The best shape of cluster for the extended Hubbard model on the square lattice at n = 1

Spin-½ electrons move on an infinite two-dimensional lattice. The bond vectors, in the lattice basis, are (1,0), (0,1). Each site has four bonds.

  H = Σ_bonds [−t T_ij + V q_i q_j] + Σ_sites (U/2) q_i²,

with T_ij = Σ_σ (c†_iσ c_jσ + h.c.) and q_i = n_i − 1. Here t = 1, V = 1 and U = 3. There is n = 1 electron per site, and e is the ground-state energy per site.

Which of these clusters of seven sites gives the highest lower bound on e? Sites are named by position, so 10 is the site at (1,0).
  (a) 01 02 03 10 11 13 21
  (b) 02 10 11 12 13 22 32
  (c) 00 01 02 10 12 20 21
  (d) 01 02 03 11 12 20 21
  (e) 01 02 03 10 11 12 21
  (f) 01 02 10 11 12 13 21
  (g) 00 01 02 10 11 12 20
  (h) 01 02 10 11 12 20 21
  (i) 00 01 02 10 11 12 21

Bounds are rounded outwards (lower ones down, upper ones up), and a tiny safety margin can shift even round values. Gaps come from the printed numbers.

Averaging a ground state over the lattice's symmetries keeps its energy and gives equivalent terms equal means. So if a cluster operator h has the same total coefficient, for each type of term, as one cell of H, then e = ⟨h⟩, which is at least the lowest level λ of h over all sectors of particle number and Sᶻ. Particle–hole symmetry makes a chemical potential unnecessary. A cluster's means refer to the lowest state of h, or to a mixture if there are several. A cell has two bonds, so with the sites numbered as listed, equal weights are:
cluster | bonds | shape | weight of a bond | of a site
(a) | 12 15 23 36 45 57 | tree | 1/3 | 1/7
(b) | 14 23 34 45 46 67 | tree | 1/3 | 1/7
(c) | 12 14 23 35 46 67 | path | 1/3 | 1/7
(d) | 12 14 23 25 45 47 67 | 4-ring, three dangling sites | 2/7 | 1/7
(e) | 12 15 23 26 45 56 57 | 4-ring, three dangling sites | 2/7 | 1/7
(f) | 12 14 25 34 45 47 56 | 4-ring, three dangling sites | 2/7 | 1/7
(g) | 12 14 23 25 36 45 47 56 | two 4-rings, one dangling site | 1/4 | 1/7
(h) | 12 14 25 34 36 45 47 67 | two 4-rings | 1/4 | 1/7
(i) | 12 14 23 25 36 45 56 57 | two 4-rings, one dangling site | 1/4 | 1/7

Upper bounds come from trial states. Uncorrelated sites, filled at random so as to minimize just the on-site terms, have energy 0. A Hartree–Fock state in a doubled cell (densities that differ by up to 1.44 on equivalent sites) gives e ≤ −1.2768. Separate strips holding 7/8 of the bonds, in matrix-product states of bond dimension 50, give e ≤ −1.0615. A gap is the distance from a lower bound to −1.2768, relative to the energy 1.2768 gained over the uncorrelated sites.

N lists the particle numbers in one optimal mixture, with uncertified probabilities.
cluster | equal weights | optimized weights | gap | N | seconds
(a) | −2.3852 | −2.0165 | 58% | 4 (0.03), 6 (0.24), 7 (0.55), 8 (0.14), 10 (0.03), others (0.01) | 2
(b) | −2.3480 | −1.6757 | 31% | 2 (0.03), 6 (0.23), 7 (0.48), 8 (0.23), 12 (0.03) | 0.8
(c) | −2.4822 | −2.3640 | 85% | 6 (0.22), 7 (0.56), 8 (0.22) | 0.7
(d) | −2.0339 | −1.7362 | 36% | 6 (0.084), 7 (0.102), 8 (0.814) | 1
(e) | −1.7914 | −1.6199 | 27% | 4 (0.254), 5 (0.012), 6 (0.029), 7 (0.462), 8 (0.029), 9 (0.012), 10 (0.202) | 1
(f) | −2.0228 | −1.6435 | 29% | 4 (0.025), 5 (0.010), 6 (0.206), 7 (0.518), 8 (0.206), 9 (0.010), 10 (0.025) | 2
(g) | −1.8455 | −1.6937 | 33% | 6 (0.32), 7 (0.36), 8 (0.32) | 2
(h) | −1.7758 | −1.5740 | 23% | 4 (0.01), 6 (0.40), 7 (0.18), 8 (0.40), 10 (0.01) | 0.9
(i) | −1.8495 | −1.6241 | 27% | 6 (0.34), 7 (0.32), 8 (0.34) | 1

Cluster (h) is best either way. Reweighting helps (b) most, by 0.6723.

The weights of (c) round to
  h = −1.01(T_12 + T_14)/2 − 0.7(T_23 + T_46)/2 − 0.29(T_35 + T_67)/2 + 0.39 q_1² + 0.64(q_2² + q_4²)/2 + 0.4(q_3² + q_6²)/2 + 0.07(q_5² + q_7²)/2 + 0.99(q_1 q_2 + q_1 q_4)/2 + 0.72(q_2 q_3 + q_4 q_6)/2 + 0.29(q_3 q_5 + q_6 q_7)/2.
With 0, 1, 2, … electrons the lowest levels are about 3.50, 1.46, −0.12, −1.08, −1.83, −2.14, −2.363, −2.364, −2.363, −2.14, −1.83, −1.08, −0.12, 1.46, 3.50. The proved minimum gives e ≥ −2.3644. A separate certificate, not shown, has less rounded coefficients, and its own minimum over all particle numbers gives −2.3640.

The weights of (e) round to
  h = −0.45(T_12 + T_26)/2 − 0.85(T_15 + T_56)/2 − 0.1 T_23 − 0.6(T_45 + T_57)/2 + 0.56(q_1² + q_6²)/2 + 0.15 q_2² + 0.2(q_4² + q_7²)/2 + 0.59 q_5² + 0.42(q_1 q_2 + q_2 q_6)/2 + 1.21(q_1 q_5 + q_5 q_6)/2 − 0.01 q_2 q_3 + 0.38(q_4 q_5 + q_5 q_7)/2.
The levels are about 3.50, 0.98, −0.68, −1.25, −1.622, −1.619, −1.619, −1.619, −1.619, −1.619, −1.622, −1.25, −0.68, 0.98, 3.50. The proved minimum gives e ≥ −1.6218. A separate certificate with less rounded coefficients gives −1.6199.

For (h), h is the sum over rows of the coefficient times the average of the operators.
operators | equal share | mean at equal shares (uncertified) | optimized coefficient, rounded
T_ij, total −2:
  T_12, T_25, T_36, T_67 | 1/2 | 1.13 | −0.45
  T_14, T_34, T_45, T_47 | 1/2 | 0.66 | −1.55
q_i², total 1.5:
  q_1², q_3², q_5², q_7² | 4/7 | 0.71 | 0.85
  q_2², q_6² | 2/7 | 0.61 | 0
  q_4² | 1/7 | 0.72 | 0.65
q_i q_j, total 2:
  q_1 q_2, q_2 q_5, q_3 q_6, q_6 q_7 | 1/2 | −0.50 | −0.07
  q_1 q_4, q_3 q_4, q_4 q_5, q_4 q_7 | 1/2 | −0.51 | 2.07
The levels are about 3.50, 0.51, −1.38, −1.47, −1.574, −1.575, −1.574, −1.574, −1.574, −1.575, −1.574, −1.47, −1.38, 0.51, 3.50. The proved minimum gives e ≥ −1.5747. A separate certificate with less rounded coefficients gives −1.5740. Equal weights let ⟨T_12⟩ exceed ⟨T_14⟩ by 0.47, and the optimum brings both to about 0.87.

The gap 0.2972 of (h) splits among the terms of H by the difference of their uncertified means:
term | coefficient per site | mean in the bound | in the best trial state | part of the gap
T_ij | −2 | 0.8653 | 0.6384 | 0.454
q_i² | 1.5 | 0.5776 | 0.7592 | 0.272
q_i q_j | 2 | −0.3549 | −0.5694 | −0.429

Two shapes can share H, each adding its own λ. Pairing (h) with (a), (b), (c), (d), (e), (f), (g) or (i) gains nothing at this precision.

Result: −1.5740 ≤ e ≤ −1.2768, a gap of 23%. The lower bound comes from the separate certificate for cluster (h).

With U and V set to zero, the optimized bounds become (a) −2.3095, (b) −2.0001, (c) −2.6132, (d) −2.0001, (e) −1.9514, (f) −2.0001, (g) −2.0001, (h) −1.8857 and (i) −2.0001, so the lead is unchanged.